He₂³⁺ along a magnetic field of 4.7e9 T

Nuclei of charges 2 and 2 are fixed on the z axis at −0.05 and 0.05, at distances r₁ and r₂ from the electron. In atomic units the nonrelativistic electron has H = ½(p + A)² − 10000 − 2/r₁ − 2/r₂, with A = 10000(−y, x, 0), so B = 20000, and the lowest Landau level is at 0. In the 3D continuum, enclose E, the lowest level with L_z = −2.

Bounds, including those on constants and percentages, are rounded outwards (lower ones down, upper ones up), as are the least and greatest depths. Gaps and percentages come from the printed numbers.

A share 0.0077 of p²/2 holds the united charge's level n = 3 at −(8/9)/0.0077, and lowers the Landau level by 30000(1 − √0.9923) ≈ 116, so E ≥ −232.

The Landau level n costs 20000n. Let Vₙ(z) be the attraction's element between levels 0 and n. A unit charge at the origin has V₀ = 100·[(3 − 4ζ² + 4ζ⁴)g + 6ζ − 4ζ³]/8, with ζ = 100·|z| and g = √π exp(ζ²) erfc ζ. That peaks at (3/8)√(10000π) ≤ 66.5, where (Vₙ/V₀)² = 1/12, 3/128 and 5/512 for n = 1, 2, 3, and falls as 1/|z| − 0.00015/|z|³. On n ≥ 1, a computed matrix norm gives 1/r ≤ 0.53n√B, so the attraction uses at most 4·0.53/√20000 ≤ 0.015 of those levels' cost. Completing the square on them puts E between the lowest levels of the 1D wells V₀ (of all the nuclei) and
  W = V₀ + Y/0.985,  Y = Σ Vₙχₙ over all n ≥ 1.
Freezing z gives χₙ = Vₙ/(20000n), and Schur's test allows the smoothed χₙ = (20000n + ½p_z²)⁻¹Vₙ. The table's Y is summed from unrounded Vₙ.
z | axial attraction | V₀ | V₁ | V₂ | frozen Y | smoothed Y
0 | 80.0 | 75.7 | 2.24 | 0.15 | 2.5e-4 | 2.8e-4
0.05 | ∞ | 153 | 38.5 | 20 | 0.090 | 0.073
0.055 | 419 | 143 | 31.5 | 15 | 0.057 | 0.051
0.06 | 218 | 125 | 20.9 | 7.8 | 0.024 | 0.024
0.07 | 117 | 93.7 | 8.60 | 1.9 | 0.0038 | 0.0045
0.09 | 64.3 | 60.2 | 2.03 | 0.19 | 2.1e-4 | 2.4e-4
0.15 | 30.0 | 29.7 | 0.185 | 0.0034 | 1.7e-6 | 1.8e-6
0.45 | 9.00 | 8.99 | 0.00408 | 4.7e-6 | 8.3e-10 | 8.3e-10

A well of given area binds most as a delta function. With V₀ ≤ min(66.5, 1/distance) per unit charge, V₀'s part above 78 has area at most 8 ln(266/78), and the frozen term adds 0.0058, making 9.83 at most. So E ≥ −78 − 9.83²/2 ≥ −127.

The nodes of u″ = −q²u, q² = 2(depth + ε), count the levels below ε. Take ε = −76.4 with the frozen W's greatest depth in each step, and ε = −56.4 with V₀'s least. Start from u′(0) = 0, by symmetry, and carry q and u′/u unrounded.
z | greatest | q | final u′/u | least | q | final u′/u
0 to 0.02 | 86 | 4.38 | −0.385 | 75.6 | 6.20 | −0.772
0.02 to 0.031 | 104 | 7.43 | −0.998 | 85.8 | 7.67 | −1.43
0.031 to 0.039 | 126 | 9.96 | −1.81 | 103 | 9.65 | −2.20
0.039 to 0.047 | 150 | 12.1 | −3.03 | 125 | 11.7 | −3.37
0.047 to 0.057 | 153 | 12.4 | −4.72 | 135 | 12.5 | −5.12
0.057 to 0.065 | 136 | 10.9 | −5.90 | 107 | 10.1 | −6.18
0.065 to 0.075 | 108 | 7.95 | −6.94 | 82.3 | 7.20 | −7.15
0.075 to 0.09 | 82.6 | 3.52 | −7.95 | 60.1 | 2.72 | −8.13
0.09 to 0.11 | 60.4 | 5.66i | −8.69 | 44.4 | 4.90i | −9.13
0.11 to 0.15 | 44.6 | 7.97i | −9.39 | 29.6 | 7.32i | −10.9
Beyond 0.15 the depths 29.8 and 0 add a node if u′/u < −9.65 and −10.6. With 0 and 1 nodes in z > 0, −76.4 ≤ E ≤ −56.4.

With fine steps, and χ₁ to χ_N smoothed and used in the trial f(z)(|0⟩ + Σχₙ|n⟩):
N | lower | upper | gap/binding | seconds
0 | −66.762 | −66.746 | 0.024% | 0.6
1 | −66.7610 | −66.7554 | 0.0084% | 0.6
3 | −66.7609 | −66.7566 | 0.0064% | 0.6
10 | −66.7608 | −66.7567 | 0.0061% | 0.6
40 | −66.7608 | −66.7567 | 0.0061% | 0.5
Relative gaps use the electron's binding energy at the best upper bound, 66.7567, or about 1820 eV. The adiabatic approximation, which keeps V₀ alone, has its level between −66.7498 and −66.7460. So the fine steps account for a gap of at most 0.0057%, and that approximation misses between 0.010% and 0.023% of the binding. The binding energy is overstated 3.5 times by the shared kinetic energy and 1.90 times by the delta-well inequality.

The adiabatic state has ⟨V₀⟩ ≈ 83.8 and √⟨z²⟩ ≈ 0.0893 (uncertified), and rms distance from the axis √(6/20000) ≈ 0.0173.

At spacing R the nuclei repel with 4/R:
R | E from | to | total from | to
0.025 | −80.632 | −80.627 | 79.368 | 79.373
0.05 | −76.354 | −76.348 | 3.646 | 3.652
0.075 | −71.457 | −71.452 | −18.124 | −18.118
0.1 | −66.761 | −66.756 | −26.761 | −26.756
0.15 | −58.829 | −58.825 | −32.163 | −32.158
0.2 | −52.812 | −52.808 | −32.812 | −32.808
0.4 | −40.211 | −40.207 | −30.211 | −30.207
So the total has a local minimum between R = 0.15 and 0.4. A lone He⁺ with L_z = −2 has its lowest level between −31.347 and −31.344, so at R = 0.2 the ion lies at least 1.46 below that and a distant bare nucleus.